Raising a lower bound with cutting planes, one fixed square at a time: 4 electrons in 4 orbitals of triplet iminoborane with its H3–B–N–H4 dihedral at 80°

Triplet iminoborane (BH₂N, SMILES B=N), turned about its B–N bond so that the dihedral H3–B–N–H4 is 80° (from 0°). Bond lengths in Å: B–N 1.34. We keep 4 electrons in 4 delocalized ROHF/cc-pVDZ orbitals of the triplet, named by their main parts, and freeze the other 10. Filled in the mean field: 1 = sp(N). Half filled: 2 = p(N) + sp(B), 3 = p(N) − sp(B). Empty: 4 = π*(B–N).

Let a_p and b_p remove an up and a down electron from orbital p, and E_pq = a_p†a_q + b_p†b_q. Then H = Σ h_pq E_pq + ½ Σ (pq|rs) (E_pq E_rs − δ_qr E_ps) is defined by these rounded integrals, with h_pq = h_qp and (pq|rs) = (qp|rs) = (rs|pq). Any others are set to zero. That can drop small repulsion integrals, apart from their mean field, which we add to h. With that and the rounding, this H is only a model of the active space. Energies are in millihartree.
h11 = −2026, h22 = −1749, h33 = −1346, h44 = −1226, h12 = −11, h13 = 2, h14 = −178, h23 = −287, h24 = 1, h34 = 3
(11|11) = 659, (11|22) = 480, (11|33) = 374, (11|44) = 375, (22|22) = 489, (22|33) = 418, (22|44) = 388, (33|33) = 425, (33|44) = 391, (44|44) = 464
(12|12) = 35, (13|13) = 22, (14|14) = 68, (23|23) = 139, (24|24) = 19, (34|34) = 31
(11|12) = 8, (11|13) = −8, (11|14) = 127, (11|23) = 139, (11|34) = −2, (22|12) = 2, (22|14) = 47, (22|23) = 77, (22|34) = −3, (33|13) = 7, (33|14) = 5, (33|23) = −16, (44|12) = −6, (44|14) = −24, (44|23) = −29, (44|24) = 2
(12|13) = 22, (12|14) = 7, (12|23) = 10, (12|24) = 3, (12|34) = 11, (13|14) = −4, (13|23) = −5, (13|24) = 11, (13|34) = −2, (14|23) = 67, (14|24) = −3, (14|34) = 2, (23|34) = −5, (24|34) = −18

E₀ is the lowest energy of this finite-basis H for 4 electrons with total spin 1. ⟨H⟩ is linear in the moments γ_pq = ⟨E_pq⟩ and Γ(pq|rs) = ⟨E_pq E_rs⟩ − δ_qr γ_ps, the spin-free one- and two-electron reduced density matrices (RDMs). As H is real, we can take the state to be real, with γ_pq = γ_qp and Γ(pq|rs) = Γ(rs|pq) = Γ(qp|sr). Minimizing ⟨H⟩ over all values of the moments that meet a chosen set of necessary conditions is a semidefinite program, and gives a lower bound (the variational 2-RDM method, or bootstrap).

Our operators are the excitations E_pq, the triplet excitations M_pq = √6 b_p†a_q, the singlet pairs S_pq = b_q a_p + b_p a_q, the triplet pairs T_pq = √6 a_q a_p, the hole pairs S† and T†, and c_p = √2 a_p and c†. The square roots only clear fractions. Averaging a state over all directions of its spin leaves γ and Γ unchanged, so we always do so, for trial states too. Then γ and Γ determine the averages of our operators' products, through ⟨a_p†a_q⟩ = γ_pq/2, ⟨a_p†b_r†b_s a_q⟩ = [2Γ(pq|rs) + Γ(ps|rq)]/6 and ⟨a_p†a_r†a_s a_q⟩ = [Γ(pq|rs) − Γ(ps|rq)]/6, and the same with a and b exchanged.

The N-representability conditions that we impose are:
- Sum rules, two for the number of electrons and one for the total spin: Σ γ_pp = 4, Σ_r Γ(pq|rr) = 3γ_pq and Σ Γ(pq|qp) = −4.
- The square O†O has ⟨O†O⟩ ≥ 0 for every real combination O of the operators in a chosen basis, so that their moment matrix ⟨A†B⟩ is positive semidefinite. It has a block for each type of operator, and the constant 1 counts as type E. Complete blocks give the P (S, T), Q (S†, T†) and G (E, M) conditions.

For a cubic operator O, the three-body terms cancel in the anticommutator {O†, O} = O†O + OO†, which we take as its square. So ⟨{O†, O}⟩ ≥ 0 is one more condition on the same moments (Erdahl). Cubic operators in the basis get blocks of their own, with entries ⟨{A†, B}⟩. The blocks Ec and Ma hold the products E_pq c_r (spin 1/2) and M_pq a_r (spin 3/2), and if complete they give the T2 condition. Sc and Ta hold S_pq c_r (spin 1/2) and T_pq a_r (spin 3/2), and give T1. Not all are independent, as S_pq c_r + S_qr c_p + S_rp c_q = 0.

This H is small enough to diagonalize, so we do that first. To make a trial state, we take the main kets of the exact lowest state, and optimize and round their amplitudes. This trial state, which we don't normalize, gives an upper bound. In its kets, pq creates the singlet pair a_p†b_q† + a_q†b_p†, pp creates a_p†b_p†, and a lone p creates a_p†.
ψ = 200|11 2 3⟩ − 12|44 2 3⟩ + 11|22 1 4⟩ − 5|33 1 4⟩ − 4|14 2 3⟩ − 2|22 3 4⟩ − |44 1 3⟩
Its energy is U ≈ −4562.996, and its correlation energy, counted from its first ket, is 5.0. The orbitals hold 1.99, 1.00, 1.00 and 0.01 electrons. By the gap we mean U minus the lower bound, and by a gain or loss a rise or fall of the lower bound. We also use E₀ to judge our progress and decide when to stop.

We start with every linear and quadratic operator in the basis. The bound is then −4565.163.

Instead of enlarging the basis, we now add cutting planes: single conditions ⟨{O†, O}⟩ ≥ 0, in which O has up to 6 terms with fixed coefficients. The most violated cut on a few operators is the lowest eigenvector of their moment matrix at the minimizer. We also try 1 − θ times that matrix plus θ times the trial state's, which favours an O that nearly annihilates ψ. The eigenvectors are scaled and rounded to integers.

If the square averages to −v at the minimizer and to s in ψ, then moving the minimizer a fraction v/(v + s) of the way to ψ satisfies the cut. So its gain has the ceiling gap × v/(v + s). At each step we search the cubic operators for small sets that give a violated cut, and shortlist up to ten by cheap estimates that use ψ. We make their cuts for θ = 0, 0.5, 0.8 and 0.95, and discard any that the minimizer satisfies. We try the rest by solving again, and keep the best. Those that we show or work through are picked afterwards: the winner, and a random sample that favours cuts from the same set. Choices are made before rounding, and ties or very near ties are broken arbitrarily. Gains, losses and computed bounds follow from the rounded gaps, so a very small gain or loss shows as zero. Moments, matrix entries, weights and other diagnostics are each rounded from unrounded values, so they can disagree in the last digits, or show as zero when small. Numbers are computed in floating point unless they are called proved. Proved bounds are rounded outwards, and the windows between them come from the printed numbers, as do percentages. By the minimizer we mean the optimal moments, taken near their analytic centre if they aren't unique.

The dual solution is a certificate: it writes ⟨H⟩ as the bound plus nonnegative terms, such as weighted squares. A term's slack is its value in ψ, so the slacks add up to the gap and show where the bound, or ψ, falls short. In a tight certificate, an operator's square can therefore have a large weight only if the operator nearly annihilates ψ. A certificate's split into squares isn't unique, so squares that we quote in different places can come from different splits.

Step 1. The gap is 2.167. We try 16 cuts, and show 5.
Slack in each block or other part of the certificate, leaving out any that rounds to zero: E 1.08, M 0.29, S 0.35, S† 0.45.
Terms with most slack, taking at most one from each block: the square of E14 + 0.86 E23 + 0.63 E11 − 1.6 + … with weight 106 has 0.5; the square of S12† + 0.68 S13† − 0.08 S22† − 0.05 S11† + … with weight 66 has 0.35; the square of S34 − 0.7 S24 + 0.12 S14 + 0.03 S44 + … with weight 61 has 0.31.
The minimizer has γ33 = 0.993 (0.998 in ψ) and Γ(34|43) = −0.011 (−0.005 in ψ; coefficient 31 in ⟨H⟩, counting every term with this moment). For A = E31c4, B = E34c1 and C = E21c1,
⟨{A†, A}⟩ = 2γ33 + Γ(11|44) + 2Γ(13|31) − Γ(33|44) = 0.000
⟨{A†, B}⟩ = −γ33 − Γ(13|31) + Γ(14|41) − Γ(34|43) = 0.0046, ⟨{B†, B}⟩ = 2γ33 − Γ(11|33) + Γ(11|44) + 2Γ(34|43) = −0.001
⟨{A†, C}⟩ = −Γ(12|34) − Γ(14|32) = 0.054, ⟨{B†, C}⟩ = Γ(12|34) = −0.056, ⟨{C†, C}⟩ = γ22 + Γ(11|11) − Γ(11|22) = 0.99
In ψ, these entries are 0.0045; −0.00283, 0.00444; 0.056, −0.056, 0.996.
θ | O | ⟨{O†, O}⟩ | in ψ | ceiling | gain
0 | 7A − 7B − C | −1.0 | 0.14 | 1.90 | 0.070
0.5 | 8A − 8B − C | −1.4 | 0.14 | 1.97 | 0.077
0.95 | 9B − 8A + C | −1.6 | 0.15 | 1.98 | 0.079
0 | S12c4 + S13c4 | −0.012 | 0.0026 | 1.78 | 0.101
0.8 | 3 S23c4 − S22c4 − S33c4 | −0.10 | 0.008 | 2.01 | 0.243
We keep the square of 3 S23c4 − S22c4 − S33c4.

Step 2. The gap is 1.924. We try 13 cuts, and show 6.
The minimizer has Γ(11|33) = 1.964 (1.986 in ψ) and γ44 = 0.022 (0.012 in ψ). For A = S13c4, B = S34c1 and C = S44c2,
⟨{A†, A}⟩ = 4 − 2γ11 − 2γ33 − 2γ44 + 2Γ(11|33) + Γ(11|44) + 2Γ(13|31) + Γ(33|44) = −0.0003
⟨{A†, B}⟩ = −2 + γ11 + γ33 + γ44 − Γ(11|33) − Γ(13|31) + Γ(14|41) − Γ(33|44) − Γ(34|43) = 0.006, ⟨{B†, B}⟩ = 4 − 2γ11 − 2γ33 − 2γ44 + Γ(11|33) + Γ(11|44) + 2Γ(33|44) + 2Γ(34|43) = −0.0005
⟨{A†, C}⟩ = −2Γ(12|34) − 2Γ(14|32) = 0.12, ⟨{B†, C}⟩ = 2Γ(12|34) = −0.124, ⟨{C†, C}⟩ = 8 − 4γ22 − 8γ44 + 4Γ(22|44) + 4Γ(44|44) = 3.95
In ψ, these entries are 0.00451; −0.00283, 0.00444; 0.1121, −0.112, 3.98.
θ | O | ⟨{O†, O}⟩ | in ψ | ceiling | gain
0 | 13A − 13B − C | −4.6 | 0.62 | 1.70 | 0.095
0.5 | 14A − 14B − C | −5.4 | 0.57 | 1.74 | 0.099
0.8 | 15A − 15B − C | −6.3 | 0.54 | 1.77 | 0.101
0.95 | 17B − 16A + C | −7.6 | 0.56 | 1.79 | 0.102
0.8 | 8 E21c4 − 8 E24c1 + E34c4 | −1.8 | 0.18 | 1.75 | 0.092
0.8 | 15 S12c4 − 15 S24c1 + S11c3 | −5.7 | 0.52 | 1.76 | 0.082
We keep the square of 17 S34c1 − 16 S13c4 + S44c2. Since S13c4 takes an electron from the nearly empty π*(B–N), and its adjoint puts an electron into the nearly full sp(N), both nearly annihilate ψ, and its square averages to only 0.0045 there.

Step 3. The gap is 1.822. We try 23 cuts, and show 7.
The minimizer has Γ(11|33) = 1.975 (1.986 in ψ) and γ23 = 0.0035 (0.0000 in ψ; coefficient −574 in ⟨H⟩). For A = S23c1, B = S33c1 and C = S34c2,
⟨{A†, A}⟩ = 4 − 2γ11 − 2γ22 − 2γ33 + Γ(11|22) + Γ(11|33) + 2Γ(22|33) + 2Γ(23|32) = 0.0041
⟨{A†, B}⟩ = −4γ23 + 2Γ(11|23) + 4Γ(23|33) = −0.0148, ⟨{B†, B}⟩ = 8 − 4γ11 − 8γ33 + 4Γ(11|33) + 4Γ(33|33) = 0.0317
⟨{A†, C}⟩ = γ14 + Γ(12|24) − Γ(13|34) − Γ(14|33) = −0.0173, ⟨{B†, C}⟩ = 2Γ(12|34) = −0.125, ⟨{C†, C}⟩ = 4 − 2γ22 − 2γ33 − 2γ44 + Γ(22|33) + Γ(22|44) + 2Γ(33|44) + 2Γ(34|43) = 0.99
In ψ, these entries are 0.00002; 0, 0.0145; 0, −0.1121, 0.996.
θ | O | ⟨{O†, O}⟩ | in ψ | ceiling | gain
0 | 8A + 6B + C | −0.80 | 0.17 | 1.50 | 0.073
0.5 | 10A + 7B + C | −1.2 | 0.14 | 1.63 | 0.088
0.8 | 13A + 7B + C | −1.7 | 0.14 | 1.68 | 0.102
0.95 | 24A + 8B + C | −3.1 | 0.14 | 1.74 | 0.078
0.5 | 14 E44c1 − 8 E22c1 + 8 E33c1 − 6 E23c1 − 2 E14c4 − E24c3 | −4.0 | 1.6 | 1.30 | 0.050
0.8 | 13 S23c1 + 8 S33c1 + S22c1 + S34c2 | −1.7 | 0.09 | 1.73 | 0.089
0.5 | 6 S23c1 + 2 S33c1 + S33c4 | −0.13 | 0.073 | 1.17 | 0.054
We keep the square of 13 S23c1 + 7 S33c1 + S34c2.

Step 4. The gap is 1.720. We try 22 cuts, and show 6.
The minimizer has Γ(11|22) = 1.979 (1.991 in ψ). For A = S22c1 and B = S34c2,
⟨{A†, A}⟩ = 8 − 4γ11 − 8γ22 + 4Γ(11|22) + 4Γ(22|22) = −0.006
⟨{A†, B}⟩ = −2Γ(13|24) − 2Γ(14|23) = 0.083, ⟨{B†, B}⟩ = 4 − 2γ22 − 2γ33 − 2γ44 + Γ(22|33) + Γ(22|44) + 2Γ(33|44) + 2Γ(34|43) = 1.00
In ψ, these entries are 0.01458; 0.0561, 0.996.
θ | O | ⟨{O†, O}⟩ | in ψ | ceiling | gain
0 | 10A − B | −1.3 | 1.3 | 0.86 | 0.010
0.5 | 11A − B | −1.6 | 1.5 | 0.89 | 0.010
0.8 | 12A − B | −1.9 | 1.7 | 0.91 | 0.010
0 | 8 E33c4 − 4 E11c4 + 4 E44c4 − 3 E32c4 + E41c1 | −1.1 | 0.61 | 1.11 | 0.076
0.5 | 13 E44c1 − 8 E22c1 + 8 E33c1 − 5 E23c1 − 2 E14c4 − E24c3 | −6.0 | 1.6 | 1.36 | 0.132
0.5 | 7 E44c1 − 4 E22c1 + 4 E33c1 − E14c4 | −0.88 | 0.44 | 1.15 | 0.032
We keep the square of 13 E44c1 − 8 E22c1 + 8 E33c1 − 5 E23c1 − 2 E14c4 − E24c3. To see why E44c1 and E14c4 go together, note that (E44c1)†|44 2 3⟩ = −2 (E14c4)†|11 2 3⟩. These kets have amplitudes −12 and 200 in ψ, so they cancel in the adjoint of E44c1 − 0.12 E14c4. Its square averages to 0.0093 in ψ, against 0.038 for E44c1 alone.

Step 5. The gap is 1.588. We try 20 cuts, and show 8.
Terms with most slack: the square of S12† + 0.39 S13† − 0.11 S11† − 0.09 S22† + … with weight 84 has 0.38; the square of E14 + 0.41 E23 + 0.4 E32 − 1.01 + … with weight 132 has 0.32; the square of S24 − 0.99 S34 − 0.19 S14 + 0.12 S33 + … with weight 31 has 0.21.
The minimizer has γ44 = 0.019 (0.012 in ψ) and Γ(24|42) = −0.015 (−0.007 in ψ; coefficient 19 in ⟨H⟩). For A = S12c4, B = S24c1, C = S11c3 and D = S44c3,
⟨{A†, A}⟩ = 4 − 2γ11 − 2γ22 − 2γ44 + 2Γ(11|22) + Γ(11|44) + 2Γ(12|21) + Γ(22|44) = 0.0001
⟨{A†, B}⟩ = −2 + γ11 + γ22 + γ44 − Γ(11|22) − Γ(12|21) + Γ(14|41) − Γ(22|44) − Γ(24|42) = 0.0044, ⟨{B†, B}⟩ = 4 − 2γ11 − 2γ22 − 2γ44 + Γ(11|22) + Γ(11|44) + 2Γ(22|44) + 2Γ(24|42) = −0.00006
⟨{A†, C}⟩ = 2Γ(12|34) = −0.1175, ⟨{B†, C}⟩ = −2Γ(12|34) − 2Γ(14|32) = 0.116, ⟨{C†, C}⟩ = 8 − 8γ11 − 4γ33 + 4Γ(11|11) + 4Γ(11|33) = 3.96
⟨{A†, D}⟩ = −2Γ(13|24) − 2Γ(14|23) = 0.10, ⟨{B†, D}⟩ = 2Γ(13|24) = −0.092, ⟨{C†, D}⟩ = 4Γ(14|14) = −0.605, ⟨{D†, D}⟩ = 8 − 4γ33 − 8γ44 + 4Γ(33|44) + 4Γ(44|44) = 3.98
In ψ, these entries are 0.0044; −0.00283, 0.0044; −0.112, 0.112, 3.98; 0.056, −0.056, −0.48, 3.98.
θ | O | ⟨{O†, O}⟩ | in ψ | ceiling | gain
0 | 17A − 17B + C − D | −7.8 | 1.7 | 1.30 | 0.254
0.5 | 24A − 24B + C − D | −16 | 1.1 | 1.49 | 0.269
0.8 | 33A − 33B + 2C − D | −31 | 0.6 | 1.56 | 0.233
0.95 | 37A − 37B + 2C − D | −39 | 0.2 | 1.58 | 0.236
0.8 | 16 S12c4 − 16 S24c1 + S11c3 | −5.7 | 0.52 | 1.46 | 0.124
0.95 | 2 S14c3 − S12c4 + S24c1 | −0.019 | 0.0023 | 1.42 | 0.043
0 | 16 S12c4 − 16 S24c1 − S44c3 | −4.4 | 4.1 | 0.82 | 0.068
0 | 2 S24c1 − S34c1 | −0.023 | 0.0094 | 1.13 | 0.064
We keep the square of 24 S12c4 − 24 S24c1 + S11c3 − S44c3. Note that S12c4|22 1 4⟩ = −0.5 S11c3|11 2 3⟩. These kets have amplitudes 11 and 200 in ψ, so they cancel in S12c4 + 0.028 S11c3. Its square averages to 0.0013 in ψ, against 0.0044 for S12c4 alone.

Step 6. The gap is 1.319. We try 24 cuts, and show 9.
Slack by part: E 0.46, M 0.04, S 0.28, S† 0.30, cuts 0.24.
The minimizer has γ34 = 0.011 (0.000 in ψ; coefficient 6 in ⟨H⟩) and γ44 = 0.019 (0.012 in ψ). For A = S33c2, B = S34c1 and C = S44c1,
⟨{A†, A}⟩ = 8 − 4γ22 − 8γ33 + 4Γ(22|33) + 4Γ(33|33) = −0.00029
⟨{A†, B}⟩ = 2Γ(12|43) = −0.0054, ⟨{B†, B}⟩ = 4 − 2γ11 − 2γ33 − 2γ44 + Γ(11|33) + Γ(11|44) + 2Γ(33|44) + 2Γ(34|43) = 0.0052
⟨{A†, C}⟩ = 0, ⟨{B†, C}⟩ = −4γ34 + 2Γ(11|34) + 4Γ(34|44) = −0.0032, ⟨{C†, C}⟩ = 8 − 4γ11 − 8γ44 + 4Γ(11|44) + 4Γ(44|44) = 0.00005
In ψ, these entries are 0; 0, 0.0044; 0, −0.00025, 0.0001.
θ | O | ⟨{O†, O}⟩ | in ψ | ceiling | gain
0 | A + B + C | −0.012 | 0.0040 | 0.99 | 0.013
0.5 | 2A + B + C | −0.024 | 0.0040 | 1.13 | 0.013
0.8 | 3A + 2C + B | −0.042 | 0.0038 | 1.21 | 0.014
0.95 | 9A + 2C + B | −0.13 | 0.004 | 1.28 | 0.004
0.5 | 8 E21c4 + 8 E24c1 − 6 E34c1 + 5 E31c4 − 2 E13c1 − E11c3 | −0.33 | 0.13 | 0.95 | 0.018
0.95 | 3 S22c3 + S12c4 + S13c4 | −0.034 | 0.0064 | 1.11 | 0.007
0.8 | 4 S44c1 − S13c4 | −0.031 | 0.0041 | 1.16 | 0.010
0.8 | 2 S33c2 + S14c2 + S34c1 | −0.039 | 0.0013 | 1.28 | 0.012
0.8 | 2 S33c2 − S24c1 + S34c1 | −0.031 | 0.0025 | 1.22 | 0.013
We keep the square of 8 E21c4 + 8 E24c1 − 6 E34c1 + 5 E31c4 − 2 E13c1 − E11c3. Since E31c4 takes an electron from the nearly empty π*(B–N), and its adjoint puts an electron into the nearly full sp(N), both nearly annihilate ψ, and its square averages to only 0.0045 there.

Step 7. The gap is 1.301. We try 20 cuts, and show 5.
The minimizer has γ44 = 0.020 (0.012 in ψ) and γ14 = −0.050 (−0.037 in ψ; coefficient −356 in ⟨H⟩). For A = S11c4, B = S13c4 and C = S44c1,
⟨{A†, A}⟩ = 8 − 8γ11 − 4γ44 + 4Γ(11|11) + 4Γ(11|44) = 0.0017
⟨{A†, B}⟩ = −4γ13 + 4Γ(11|13) + 2Γ(13|44) = 0.0053, ⟨{B†, B}⟩ = 4 − 2γ11 − 2γ33 − 2γ44 + 2Γ(11|33) + Γ(11|44) + 2Γ(13|31) + Γ(33|44) = 0.008
⟨{A†, C}⟩ = 4γ14 − 4Γ(11|14) − 4Γ(14|44) = 0.0011, ⟨{B†, C}⟩ = 2γ34 − 2Γ(11|34) − 2Γ(13|41) − 2Γ(34|44) = 0.0055, ⟨{C†, C}⟩ = 8 − 4γ11 − 8γ44 + 4Γ(11|44) + 4Γ(44|44) = 0.0002
In ψ, these entries are 0.0004; 0.0011, 0.0045; 0, 0.00025, 0.0001.
θ | O | ⟨{O†, O}⟩ | in ψ | ceiling | gain
0 | A − B + C | −0.010 | 0.0023 | 1.06 | 0.018
0.5 | 2C + A − B | −0.018 | 0.0021 | 1.17 | 0.014
0.95 | 3C + 2A − B | −0.024 | 0.0011 | 1.24 | 0.007
0.5 | 7 S44c1 − 2 S13c4 + 2 S34c1 − S33c4 | −0.23 | 0.068 | 1.00 | 0.010
0.8 | 4 S44c1 − S13c4 | −0.033 | 0.0041 | 1.16 | 0.006
We keep the square of S11c4 − S13c4 + S44c1.

Step 8. The gap is 1.283. We try 18 cuts, and show 5.
The minimizer has Γ(11|33) = 1.973 (1.986 in ψ). For A = S23c1, B = S33c1 and C = S34c2,
⟨{A†, A}⟩ = 4 − 2γ11 − 2γ22 − 2γ33 + Γ(11|22) + Γ(11|33) + 2Γ(22|33) + 2Γ(23|32) = 0.0078
⟨{A†, B}⟩ = −4γ23 + 2Γ(11|23) + 4Γ(23|33) = −0.00477, ⟨{B†, B}⟩ = 8 − 4γ11 − 8γ33 + 4Γ(11|33) + 4Γ(33|33) = 0.02495
⟨{A†, C}⟩ = γ14 + Γ(12|24) − Γ(13|34) − Γ(14|33) = −0.0279, ⟨{B†, C}⟩ = 2Γ(12|34) = −0.1384, ⟨{C†, C}⟩ = 4 − 2γ22 − 2γ33 − 2γ44 + Γ(22|33) + Γ(22|44) + 2Γ(33|44) + 2Γ(34|43) = 0.99
In ψ, these entries are 0.0000; 0, 0.0145; 0, −0.112, 0.996.
θ | O | ⟨{O†, O}⟩ | in ψ | ceiling | gain
0 | 6A + 6B + C | −0.17 | 0.17 | 0.64 | 0.021
0.5 | 7A + 7B + C | −0.20 | 0.14 | 0.75 | 0.014
0.8 | 11A + 8B + C | −0.14 | 0.13 | 0.67 | 0.006
0.5 | 7 S11c4 − 7 S23c1 − 6 S33c1 − S34c2 | −0.83 | 0.19 | 1.04 | 0.004
0.8 | 12 S23c1 + 8 S33c1 − S24c3 | −0.053 | 0.13 | 0.37 | 0.001
We keep the square of 6 S23c1 + 6 S33c1 + S34c2.

With 8 cuts, the bound is −4564.258 and the gap is 1.262. We stop here, because our limited search finds no candidate that gains much, though a wider one might. These are the cuts' weights in the final certificate, and what each is now worth:
step | gain when added | weight now | loss if removed now
1 | 0.243 | 3.5 | 0.230
2 | 0.102 | 0.039 | 0.171
3 | 0.102 | 0.061 | 0.018
4 | 0.132 | 0.094 | 0.408
5 | 0.269 | 0.029 | 0.307
6 | 0.018 | 0.080 | 0.023
7 | 0.018 | 2.7 | 0.022
8 | 0.021 | 0.20 | 0.021
Putting the cuts' terms into the basis instead (27 more operators), so that the solver can choose the coefficients, leaves a gap of 0.870.

For comparison, we can always take the most violated cut that we find, with θ = 0. To offset the factors √6, we divide the violations in blocks Ma and Ta by 1.5 before comparing them. That gives these cuts and gaps: 2 S23c4 − S22c4 − S33c4 → 2.012; 13 S13c4 − 13 S34c1 − S44c2 → 1.888; 6 E44c1 − 4 E23c1 − 2 E22c1 − 2 E32c1 + 2 E33c1 − E14c4 → 1.824; 9 E21c4 − 8 E24c1 − E31c1 + E34c4 → 1.656; 6 S23c4 − 5 S22c4 − S12c3 → 1.573; 20 S13c4 − 18 S34c1 + 6 S33c4 + S11c2 − S44c2 → 1.508; 10 S23c1 + 5 S33c1 + S34c2 → 1.454; 3 S11c4 − 3 S24c1 − 2 S13c4 + 2 S23c1 + 2 S34c1 + S33c4 → 1.426. After as many cuts, the search above had 1.262.

Completing every cubic block would leave a gap of 0.234.

The sum-of-squares certificate for the conditions that we chose, rounded to rational numbers and verified in exact arithmetic, proves E₀ ≥ −4564.259.

With the trial state, we have proved −4564.259 ≤ E₀ ≤ −4562.996, a window of 1.263, or 25% of ψ's correlation energy. Our earlier diagonalization gave E₀ ≈ −4563.034, so the lower bound is off by 1.225 and the upper by 0.038.